Blume–Emery–Griffiths model on the triangular bilayer, with J₁, J₁′, J₃, K₁, h and D

The infinite triangular bilayer consists of the integer points (x, y, z) with z = 0 or 1, with metric R² = x² + xy + y² + z². Each site has a spin S = 0 or ±1, and H = Σ J SᵢSⱼ + Σ K Sᵢ²Sⱼ² + Σ D Sᵢ² − Σ h Sᵢ, counting each pair once, with couplings labelled by symmetry class.

class | R² | example | pairs per site
1 | 1 | (0,0,0) to (1,0,0), Δz = 0 | 3
1′ | 1 | (0,0,0) to (0,0,1), Δz = ±1 | 1/2
3 | 3 | (0,0,0) to (1,1,0) | 3

Bound the ground-state energy per site, E₀, for (J₁, J₁′, J₃, K₁, h, D) = (3, −3, 1, −2, 20, 8), (20, 10, 3, 9, 11, 17), (6, −3, 1, 6, 10, 3) and (6, 3, 2, 4, 11, 2).

With spatial averages M = ⟨S⟩, Q = ⟨S²⟩, C = ⟨SᵢSⱼ⟩ and X = ⟨Sᵢ²Sⱼ²⟩, the energy per site is E = 3J₁C₁ + (1/2)J₁′C₁′ + 3J₃C₃ + 3K₁X₁ − hM + DQ. An inequality that holds in every state of a small cluster can be averaged over all the cluster's symmetry images. That makes it a linear constraint on these moments in any configuration, periodic or not. Below, a, b, c, … are the values on a cluster's sites, in order, and brackets give the classes of their pairs. Each step adds a constraint that the last optimum violates, and minimizes E again. The steps were picked from a wider search, with the final certificate known.

For (3, −3, 1, −2, 20, 8), E = −20M + 8Q + 9C₁ − (3/2)C₁′ + 3C₃ − 6X₁. Term by term, E ≥ −79/2 at the moments (M, Q, C₁, C₁′, C₃, X₁) = (1, 0, −1, 1, −1, 1).
On the site a (0,0,0), the integer N = a has ⟨N⟩ = M and ⟨N²⟩ = Q, so N(N−1) ≥ 0 gives L₁ = −M + Q ≥ 0. It was −1 at the last optimum; now linear programming gives E ≥ −63/2 at (1, 1, −1, 1, −1, 1).
On (0,0,0), (1,0,0) [in class 1], (a+b−1)(a+b−2) ≥ 0 gives L₂ = 1 − 3M + Q + C₁ ≥ 0. It was −2; now E ≥ −39/2 at (0, 0, −1, 1, −1, 1).
On the sites of L₂, (a+b)(a+b−1) ≥ 0 gives L₃ = −M + Q + C₁ ≥ 0. It was −1; now E ≥ −17 at (1/2, 1, −1/2, 1, −1, 1).
On (0,0,0), (1,1,0) [in class 3], (a+b−1)(a+b−2) ≥ 0 gives L₄ = 1 − 3M + Q + C₃ ≥ 0. It was −1/2; now E ≥ −31/2 at (1/2, 1, −1/2, 1, −1/2, 1).
On the sites of L₂, −a − b + a² + b² + ab − a²b² ≥ 0 in all 3² states, so L₅ = −2M + 2Q + C₁ − X₁ ≥ 0. It was −1/2; now E ≥ −79/6 at (1/3, 1, −2/3, 1, −1, 2/3).
On the sites of L₄, −a − b + ab ≥ −1 in all 3² states, so L₆ = 1 − 2M + C₃ ≥ 0. It was −2/3; now E ≥ −23/2 at (0, 1, −1, 1, −1, 1).
On the equilateral triangle a (0,0,0), b (1,0,0), c (0,1,0) [all pairs in class 1], (a+b+c−1)(a+b+c−2) ≥ 0 gives L₇ = 2 − 9M + 3Q + 6C₁ ≥ 0. It was −1; now E ≥ −187/18 at (0, 8/9, −7/9, 1, −1, 1).
On the sites of L₂, a² + b² − 2a²b² ≥ 0 in all 3² states, so L₈ = Q − X₁ ≥ 0. It was −1/9; now E ≥ −61/6 at (1/3, 1, −1/3, 1, −1/3, 1).
On the rhombus a (0,0,0), b (1,0,0), c (0,1,0), d (1,1,0) [ab, ac, bc, bd, cd in class 1; ad in 3], N = a+b+c+d has ⟨N⟩ = 4M and ⟨N²⟩ = 4Q + 10C₁ + 2C₃, so (N−1)(N−2) ≥ 0 gives L₉ = 1 − 6M + 2Q + 5C₁ + C₃ ≥ 0. It was −1; now E ≥ −19/2 at (1/2, 1, 0, 1, 0, 1).
The certificate is E + 19/2 = (17/3)L₅ + (7/3)L₆ + (2/3)L₉ + (14/3)(1 − Q) + (3/2)(1 − C₁′) + (1/3)(1 − X₁), in which no term is negative. From above, a search of periodic cells suggests S = −1 at (0,0,0), (0,0,1); otherwise S = +1, with periods (2,0,0), (0,2,0) (8-site cell). Per cell SᵢSⱼ sums to 0 over 24, 4 over 4 and 0 over 24 pairs, which matches the optimum, so E₀ = −19/2.
Relative to the ordering energy (a uniformly random configuration’s energy minus this one’s), 8/3 + 19/2 = 73/6, the gap went 247%, 181%, 82%, 62%, 49%, 30%, 16%, 7.3%, 5.5%, 0, and dropping one constraint reopens it to 7.3% (L₅), 8.2% (L₆) or 5.5% (L₉). For general couplings the multipliers are (5h − 12J₁ − 30J₃)/6 on L₅, (12J₃ + h − 6J₁)/6 on L₆, (6J₁ + 6J₃ − h)/6 on L₉, (4h − 6J₁ − 24J₃ − 3D)/3 on (1 − Q), −J₁′/2 on (1 − C₁′) and (12J₁ + 30J₃ − 18K₁ − 5h)/6 on (1 − X₁). Varying h alone, the proof holds for 33/2 ≤ h ≤ 102/5.

For (20, 10, 3, 9, 11, 17), E = −11M + 17Q + 60C₁ + 5C₁′ + 9C₃ + 27X₁. With L₁ to L₉, E ≥ −63 at (−1, 0, −1, −1, −1, 0).
On (0,0,0), (0,0,1) [in class 1′], (a+b)(a+b+1) ≥ 0 gives L₁₀ = M + Q + C₁′ ≥ 0. It was −2; now E ≥ −54 at (−3/4, 1/4, −1, 1/2, −1, 0).
On the sites of L₂, ab + a²b² ≥ 0 in all 3² states, so L₁₁ = C₁ + X₁ ≥ 0. It was −1; now E ≥ −22 at (−1/2, 1, −1, −1/2, −1, 1).
On the sites of L₉, N = a+b+c+d has ⟨N⟩ = 4M and ⟨N²⟩ = 4Q + 10C₁ + 2C₃, so N(N−1) ≥ 0 gives L₁₂ = −2M + 2Q + 5C₁ + C₃ ≥ 0. It was −3; now E ≥ −18/5 at (0, 1, −1/5, −1, −1, 1/5).
On the sites of L₇, −a² − b² − c² + a²b² + a²c² + b²c² ≥ −1 in all 3³ states, so L₁₃ = 1 − 3Q + 3X₁ ≥ 0. It was −7/5; now E ≥ −7/3 at (−1/6, 1/3, 0, −1/6, −1, 0).
On the sites of L₄, (a+b)(a+b−1) ≥ 0 gives L₁₄ = −M + Q + C₃ ≥ 0. It was −1/2; now E ≥ −26/15 at (−7/15, 8/15, −1/5, −1/15, −1, 1/5).
On the centred triangle a (1,−1,0), b (−1,0,0), c (0,0,0), d (0,1,0) [ac, bc, cd in 1; ab, ad, bd in 3], N = a+b+c+d has ⟨N⟩ = 4M and ⟨N²⟩ = 4Q + 6C₁ + 6C₃, so N(N+1) ≥ 0 gives L₁₅ = 2M + 2Q + 3C₁ + 3C₃ ≥ 0. It was −52/15; now E ≥ −13/9 at (1/9, 7/18, −1/18, −1/2, −5/18, 1/18).
On the sites of L₁₀, (a+b)(a+b−1) ≥ 0 gives L₁₆ = −M + Q + C₁′ ≥ 0. It was −2/9; now E ≥ −1 at (0, 1/2, −1/6, −1/2, −1/6, 1/6).
The certificate is E + 1 = 3L₁₀ + 24L₁₁ + (27/4)L₁₂ + L₁₃ + (3/4)L₁₅ + 2L₁₆. Take S = −1 at (0,0,0), (1,1,1); S = +1 at (1,1,0), (0,0,1); otherwise S = 0, with periods (2,0,0), (0,2,0) (8-site cell). Per cell SᵢSⱼ sums to −4 over 24, −2 over 4 and −4 over 24 pairs, which matches the optimum, so E₀ = −1.
Relative to the ordering energy, 70/3 + 1 = 73/3, the gap went 255%, 218%, 86%, 11%, 5.5%, 3.0%, 1.8%, 0, and dropping one constraint reopens it to 8.2% (L₁₀), 52% (L₁₁), 47% (L₁₂), 4.1% (L₁₃), 3.0% (L₁₅) or 1.8% (L₁₆). As X₁ = 1/6 − (1/2)L₁₀ + (3/2)L₁₁ − (3/8)L₁₂ − (1/6)L₁₃ + (1/8)L₁₅ + (1/2)L₁₆, any configuration within ε of E₀ has 1/6 − (1/6)ε ≤ X₁ ≤ 1/6 + (1/4)ε.

For (6, −3, 1, 6, 10, 3), E = −10M + 3Q + 18C₁ − (3/2)C₁′ + 3C₃ + 18X₁. With L₁ to L₁₆, E ≥ −101/30 at (4/15, 1/3, 0, 1, −1/15, 0).
On the sites of L₁₀, (a−b)(a−b−1) ≥ 0 gives L₁₇ = Q − C₁′ ≥ 0. It was −2/3; now E ≥ −71/30 at (4/15, 1/3, 0, 1/3, −1/15, 0).
On the rhombus a (0,0,0), b (1,0,0), c (0,1,0), d (1,1,0), add these lines, whose means follow the arrows:
  −(a + d) → −2M
  −(b² + c²) → −2Q
  ad → C₃
  a²b² + a²c² + b²c² + b²d² + c²d² → 5X₁
Over 3⁴ states the least sum is −1, so L₁₈ = 1 − 2M − 2Q + C₃ + 5X₁ ≥ 0. It was −4/15; now E ≥ −17/8 at (1/4, 1/4, 0, 1/4, 0, 0).
The certificate is E + 17/8 = (3/2)L₁ + (5/8)L₉ + (21/2)L₁₁ + (7/8)L₁₂ + (3/2)L₁₇ + (3/2)L₁₈. Take S = +1 at (0,0,0), (0,0,1); otherwise S = 0, with periods (2,0,0), (0,2,0) (8-site cell). Per cell SᵢSⱼ sums to 0 over 24, 1 over 4 and 0 over 24 pairs, which matches the optimum, so E₀ = −17/8.
Relative to the ordering energy, 10 + 17/8 = 97/8, the gap went 10%, 2.0%, 0, and dropping one constraint reopens it to 0.77% (L₉), 5.2% (L₁₁), 9.3% (L₁₇) or 2.0% (L₁₈). Dropping just L₁ or L₁₂ costs nothing. The simpler choice of S = +1 where x − y ≡ 0 mod 3; otherwise S = 0 (6-site cell) has moments (1/3, 1/3, 0, 1/3, 1/3, 0), so the certificate's nonzero term is L₁₂ = 1/3, and it lies (7/8)·(1/3) = 7/24 above the lower bound.

For (6, 3, 2, 4, 11, 2), E = −11M + 2Q + 18C₁ + (3/2)C₁′ + 6C₃ + 12X₁. With L₁ to L₁₈, E ≥ −103/36 at (1/9, 7/18, −1/18, −5/18, −5/18, 1/18).
On the sites of L₁₅, N = a+b+c+d has ⟨N⟩ = 4M and ⟨N²⟩ = 4Q + 6C₁ + 6C₃, so N(N−1) ≥ 0 gives L₁₉ = −2M + 2Q + 3C₁ + 3C₃ ≥ 0. It was −4/9; now E ≥ −31/12 at (2/9, 7/18, −1/18, −1/6, −1/18, 1/18).
On a (0,0,0), b (1,0,0), c (2,0,0), d (0,1,0), e (1,1,0), add:
  −2(a + c) − 3(d + e) − 4b → −14M
  −(d² + e²) → −2Q
  4(bd + be) + 3(ab + bc + de) + 2(ad + ce) → 21C₁
  2(ae + cd) → 4C₃
  2(a²d² + b²d² + b²e² + c²e²) + a²b² + b²c² + d²e² → 11X₁
Over 3⁵ states the least sum is −4, so L₂₀ = 4 − 14M − 2Q + 21C₁ + 4C₃ + 11X₁ ≥ 0. It was −2/3; now E ≥ −119/52 at (7/39, 29/78, −1/26, −5/26, −7/78, 1/26).
On the sites of L₂₀, add:
  −2(a + b + c + d + e) → −10M
  −2(b² + d² + e²) → −6Q
  2(ab + bc + bd + be + de) + ad + ce → 12C₁
  2(ae + cd) → 4C₃
  3(a²d² + c²e²) + 2(a²b² + b²c² + b²d² + b²e² + d²e²) → 16X₁
Over 3⁵ states the least sum is −4, so L₂₁ = 2 − 5M − 3Q + 6C₁ + 2C₃ + 8X₁ ≥ 0. It was −3/26; now E ≥ −9/4 at (1/4, 1/4, 0, 0, 0, 0).
The certificate is E + 9/4 = (14/3)L₁₁ + (3/2)L₁₆ + (5/36)L₁₈ + (5/4)L₁₉ + (13/36)L₂₀ + (1/3)L₂₁. Take S = +1 at (0,0,0), (1,1,1); otherwise S = 0, with periods (2,0,0), (0,2,0) (8-site cell). Per cell SᵢSⱼ sums to 0 over 24, 0 over 4 and 0 over 24 pairs, which matches the optimum, so E₀ = −9/4.
Relative to the ordering energy, 20/3 + 9/4 = 107/12, the gap went 6.9%, 3.7%, 0.43%, 0, and dropping one constraint reopens it to 3.6% (L₁₁), 8.4% (L₁₆), 4.4% (L₁₉), 0.40% (L₂₀) or 0.43% (L₂₁). Dropping just L₁₈ costs nothing. The simpler choice of S = +1 where x − y − z ≡ 0 mod 3; otherwise S = 0 (6-site cell) has moments (1/3, 1/3, 0, 0, 1/3, 0), so the certificate's nonzero term is L₁₉ = 1, and it lies (5/4)·1 = 5/4 above the lower bound.

The searches whose results were kept took 0.9 s.